From DQ towards DQG, one inequality at a time: the pentadienyl cation (C₅H₇⁺) with C1–C2 at 2.7 Å, (6e, 7o)

The model geometry is planar C2v, with these bond lengths in Å: C1–C2, C4–C5 1.36; C2–C3, C3–C4 1.40; C1–H1, C5–H7 1.08; C1–H2, C5–H6 1.08; C2–H3, C4–H5 1.08; C3–H4 1.09. Angles: C4–C3–C2 124°, C1–C2–C3 122°, H3–C2–C3 118°, H1–C1–C2 121°, H2–C1–C2 122°. Dihedrals: C4–C3–C2–C1 180°, H1–C1–C2–C3 180°. From there C1–C2 is set to 2.7 Å, the pieces moving rigidly. H is the Coulomb Hamiltonian of 6 electrons in the 7 natural orbitals of a ¹A′ CASSCF/6-31G solution, with 15 inner orbitals (15 a′) kept full. This finite model is defined by its integrals in double precision, and its lower bounds say nothing about the continuum.

Orbitals (Cs labels; main atomic weights):
1 (a″): π(C–C); C4 2p 41%, C3 2p 30%
2 (a′): σ(C1–C2); C2 2p 42%, C1 2p 35%
3 (a″): π(C1–C2); C1 2p 45%, C2 2p 29%
4 (a″): mixed π; C1 2p 55%, C2 2p 22%
5 (a′): σ*(C1–C2); C1 2p 41%, C2 2p 32%
6 (a″): π*(C2–C3, C4–C5); C5 2p 47%, C2 2p 24%
7 (a″): π*(C2–C3, C3–C4); C3 2p 45%, C4 2p 32%

The determinant Φ with occupations |2220000⟩ lies at −192.6270 hartree. E is H's lowest singlet eigenvalue, in millihartree (mEh) from there, and −E will be called the correlation energy. Starting from the DQ lower bound, how much does each short violated inequality of type G buy?

Energy bounds are rounded outwards (lower ones down, upper ones up). The gaps and percentages that follow come from the printed numbers.

⟨H⟩ is linear in the one- and two-electron density matrices (the moments), so its minimum under conditions that every state obeys is a lower bound, here certified in interval arithmetic. The minimizing moments are called the optimum. With annihilators a, occupations n = a†a and their total N, ⟨B†B⟩ ≥ 0 for any linear combination B of monomials aa (D), a†a† (Q) or a†a (G). The moments are spin-invariant, and obey the sum rules ⟨X(N − 6)⟩ = ⟨XS_z⟩ = 0 for X = 1 or a†a.

Full CI (260 ¹A′ functions) gives a state Ψ with the leading weights |2220000⟩ 0.446, |2202000⟩ 0.241, |2111100⟩ 0.112, |2020200⟩ 0.079, |2002200⟩ 0.058, |1211010⟩ 0.018 and occupations 1.920, 1.581, 1.228, 0.762, 0.419, 0.068, 0.022. With such a weight, Φ may lie well above the Hartree–Fock determinant, which would make relative gaps look smaller. Ψ proves E ≤ −267.3 and is numerically exact, so a lower bound's gap to that is its own slack. DQ gives E ≥ −1102.9, a gap of 313% of the correlation energy, and DQG gives E ≥ −294.7 (10%, in 0.08 s). Each step below finds a few monomials that expose a violation in the last optimum, imposes the condition on all their combinations (a small block of its matrix), and minimizes again. Progress is given as a share of the way from DQ to DQG. Moments are uncertified, and those of the DQ optimum include the occupations 0.999, 1.000, 0.990, 0.990, 1.000, 0.921, 0.099.

Step 1. The optimum violates G on orbitals 2 [σ(C1–C2)] and 6 [π*(C2–C3, C4–C5)]. For B = a†₂↑a₆↓, B†B = (1−n₂↑)n₆↓ = n₆↓ − n₂↑n₆↓ has the mean 0.008 in Ψ, but −0.764 in that optimum. Then E ≥ −1102.7, up by 0.2, and 0.02% of the way.

Step 2. The optimum violates G on orbitals 3 [π(C1–C2)] and 4 [mixed π]. Take B₁ = a†₃↑a₄↑ and B₂ = a†₄↓a₃↓.
rounded mean of | Ψ | after step 1
B₁†B₁ = (1−n₃↑)n₄↑ = n₄↑ − n₃↑n₄↑ | 0.334 | −0.158
B₂†B₂ = n₃↓(1−n₄↓) = n₃↓ − n₃↓n₄↓ | 0.567 | −0.158
B₁†B₂ = a†₄↑a₃↑a†₄↓a₃↓ = a†₄↑a†₄↓a₃↓a₃↑ | −0.405 | −0.640
The last column's −0.158 for B₁ is already impossible, and the cross term makes it worse. For B = B₁ + B₂, ⟨B†B⟩ = −0.158 − 0.158 − 2×0.640 = −1.596, against 0.091 in Ψ. Then E ≥ −1073.9, up by 28.8, and 3.6% of the way.

Step 3. The optimum violates G on orbitals 1 [π(C–C)], 3 [π(C1–C2)] and 4 [mixed π]. Take B₁ = a†₃↑a₁↓ and B₂ = a†₄↑a₁↓.
rounded mean of | Ψ | after step 2
B₁†B₁ = n₁↓(1−n₃↑) = n₁↓ − n₁↓n₃↑ | 0.363 | −0.002
B₂†B₂ = n₁↓(1−n₄↑) = n₁↓ − n₁↓n₄↑ | 0.591 | −0.068
B₁†B₂ = −n₁↓a†₄↑a₃↑ | 0.000 | −0.530
The last column's −0.068 for B₂ is already impossible, and the cross term makes it worse. For B = B₁ + B₂, ⟨B†B⟩ = −0.002 − 0.068 − 2×0.530 = −1.130, against 0.954 in Ψ. Then E ≥ −1067.3, up by 6.6, and 4.4% of the way.

Step 4. The optimum violates G on orbitals 3 [π(C1–C2)], 4 [mixed π] and 5 [σ*(C1–C2)]. Take B₁ = a†₅↑a₄↓ and B₂ = a†₅↑a₃↓.
rounded mean of | Ψ | after step 3
B₁†B₁ = n₄↓(1−n₅↑) = n₄↓ − n₄↓n₅↑ | 0.264 | 0.187
B₂†B₂ = n₃↓(1−n₅↑) = n₃↓ − n₃↓n₅↑ | 0.486 | −0.014
B₁†B₂ = (1 − n₅↑)a†₄↓a₃↓ | −0.001 | 0.387
The last column's −0.014 for B₂ is already impossible, and the cross term makes it worse. For B = B₁ − B₂, ⟨B†B⟩ = 0.187 − 0.014 − 2×0.387 = −0.601, against 0.752 in Ψ. Then E ≥ −1067.0, up by 0.3, and 4.4% of the way.

Step 5. The optimum violates G on orbitals 1 [π(C–C)], 2 [σ(C1–C2)], 5 [σ*(C1–C2)] and 6 [π*(C2–C3, C4–C5)]. Take B₁ = a†₂↑a₆↓ and B₂ = a†₅↑a₁↓.
rounded mean of | Ψ | after step 4
B₁†B₁ = (1−n₂↑)n₆↓ = n₆↓ − n₂↑n₆↓ | 0.008 | 0.192
B₂†B₂ = n₁↓(1−n₅↑) = n₁↓ − n₁↓n₅↑ | 0.759 | 0.050
B₁†B₂ = a†₆↓a₂↑a†₅↑a₁↓ = a†₅↑a†₆↓a₂↑a₁↓ | −0.022 | 0.430
In the last column the cross term's size exceeds the Cauchy–Schwarz limit √(0.192×0.050) = 0.098. For B = B₁ − B₂, ⟨B†B⟩ = 0.192 + 0.050 − 2×0.430 = −0.618, against 0.811 in Ψ. Then E ≥ −1058.0, up by 9.0, and 5.6% of the way.

Step 6. The optimum violates G on orbitals 5 [σ*(C1–C2)] and 6 [π*(C2–C3, C4–C5)]. For B = a†₅↑a₆↑, B†B = (1−n₅↑)n₆↑ = n₆↑ − n₅↑n₆↑ has the mean 0.027 in Ψ, but −0.175 in that optimum. Then E ≥ −1057.9, up by 0.1, and 5.6% of the way.

Step 7. The optimum violates G on orbitals 1 [π(C–C)], 2 [σ(C1–C2)], 5 [σ*(C1–C2)] and 6 [π*(C2–C3, C4–C5)]. Take B₁ = a†₅↑a₆↓ and B₂ = a†₂↑a₁↓.
rounded mean of | Ψ | after step 6
B₁†B₁ = (1−n₅↑)n₆↓ = n₆↓ − n₅↑n₆↓ | 0.025 | −0.033
B₂†B₂ = n₁↓(1−n₂↑) = n₁↓ − n₁↓n₂↑ | 0.199 | −0.092
B₁†B₂ = a†₆↓a₅↑a†₂↑a₁↓ = a†₂↑a†₆↓a₅↑a₁↓ | −0.015 | 0.264
The last column's −0.092 for B₂ is already impossible, and the cross term makes it worse. For B = B₁ − B₂, ⟨B†B⟩ = −0.033 − 0.092 − 2×0.264 = −0.653, against 0.254 in Ψ. Then E ≥ −1038.5, up by 19.4, and 8.0% of the way.

Step 8. The optimum violates G on orbitals 1 [π(C–C)], 2 [σ(C1–C2)], 3 [π(C1–C2)] and 4 [mixed π]. Take B₁ = n₁↑, B₂ = n₂↑ and B₃ = a†₃↓a₄↓.
rounded mean of | Ψ | after step 7
B₁†B₁ = n₁↑ | 0.960 | 0.509
B₂†B₂ = n₂↑ | 0.790 | 0.500
B₃†B₃ = (1−n₃↓)n₄↓ = n₄↓ − n₃↓n₄↓ | 0.334 | 0.091
B₁†B₂ = n₁↑n₂↑ | 0.758 | 0.487
B₁†B₃ = n₁↑a†₃↓a₄↓ | 0.000 | 0.246
B₂†B₃ = n₂↑a†₃↓a₄↓ | 0.000 | −0.236
For B = B₁ − B₂ − B₃, the last column gives ⟨B†B⟩ = 0.509 + 0.500 + 0.091 − 2×0.487 − 2×0.246 − 2×0.236 = −0.838, against 0.568 in Ψ. Then E ≥ −1035.7, up by 2.8, and 8.3% of the way.

Step 9. The optimum violates G on orbitals 1 [π(C–C)], 2 [σ(C1–C2)], 3 [π(C1–C2)] and 5 [σ*(C1–C2)]. Take B₁ = a†₃↓a₂↓ and B₂ = a†₁↑a₅↑.
rounded mean of | Ψ | after step 8
B₁†B₁ = n₂↓(1−n₃↓) = n₂↓ − n₂↓n₃↓ | 0.316 | 0.178
B₂†B₂ = (1−n₁↑)n₅↑ = n₅↑ − n₁↑n₅↑ | 0.010 | −0.068
B₁†B₂ = a†₂↓a₃↓a†₁↑a₅↑ = −a†₁↑a†₂↓a₅↑a₃↓ | −0.002 | −0.281
The last column's −0.068 for B₂ is already impossible, and the cross term makes it worse. For B = B₁ + B₂, ⟨B†B⟩ = 0.178 − 0.068 − 2×0.281 = −0.452, against 0.322 in Ψ. Then E ≥ −1034.6, up by 1.1, and 8.5% of the way.

Step 10. The optimum violates G on orbitals 2 [σ(C1–C2)], 5 [σ*(C1–C2)] and 6 [π*(C2–C3, C4–C5)]. Take B₁ = a†₅↑a₆↓ and B₂ = a†₂↑a₆↓.
rounded mean of | Ψ | after step 9
B₁†B₁ = (1−n₅↑)n₆↓ = n₆↓ − n₅↑n₆↓ | 0.025 | 0.101
B₂†B₂ = (1−n₂↑)n₆↓ = n₆↓ − n₂↑n₆↓ | 0.008 | 0.000
B₁†B₂ = −n₆↓a†₂↑a₅↑ | −0.001 | 0.221
In the last column B₂ has a mean square of about zero, which by Cauchy–Schwarz leaves no room for such a cross term. For B = B₁ − B₂, ⟨B†B⟩ = 0.101 + 0.000 − 2×0.221 = −0.341, against 0.035 in Ψ. Then E ≥ −1031.2, up by 3.4, and 8.9% of the way.

Some later steps, taken in the same way:
step | type | the block's lowest eigenvalue | E ≥ | of the way | gap over −E
15 | G | −0.094 | −1019.1 | 10% | 281%
20 | G | −0.16 | −1004.7 | 12% | 276%
30 | G | −0.086 | −992.2 | 14% | 271%
40 | G | −0.056 | −983.0 | 15% | 268%

At step 10, withdrawing the block of step 1, 2, 3, 4, 5, 6, 7, 8, 9 or 10 would cost under 0.1, under 0.1, 1.3, 2.0, 20.3, under 0.1, 18.1, 6.3, 1.5 or 3.4 mEh. After step 40, the whole matrix still has an eigenvalue of −1.4 in G.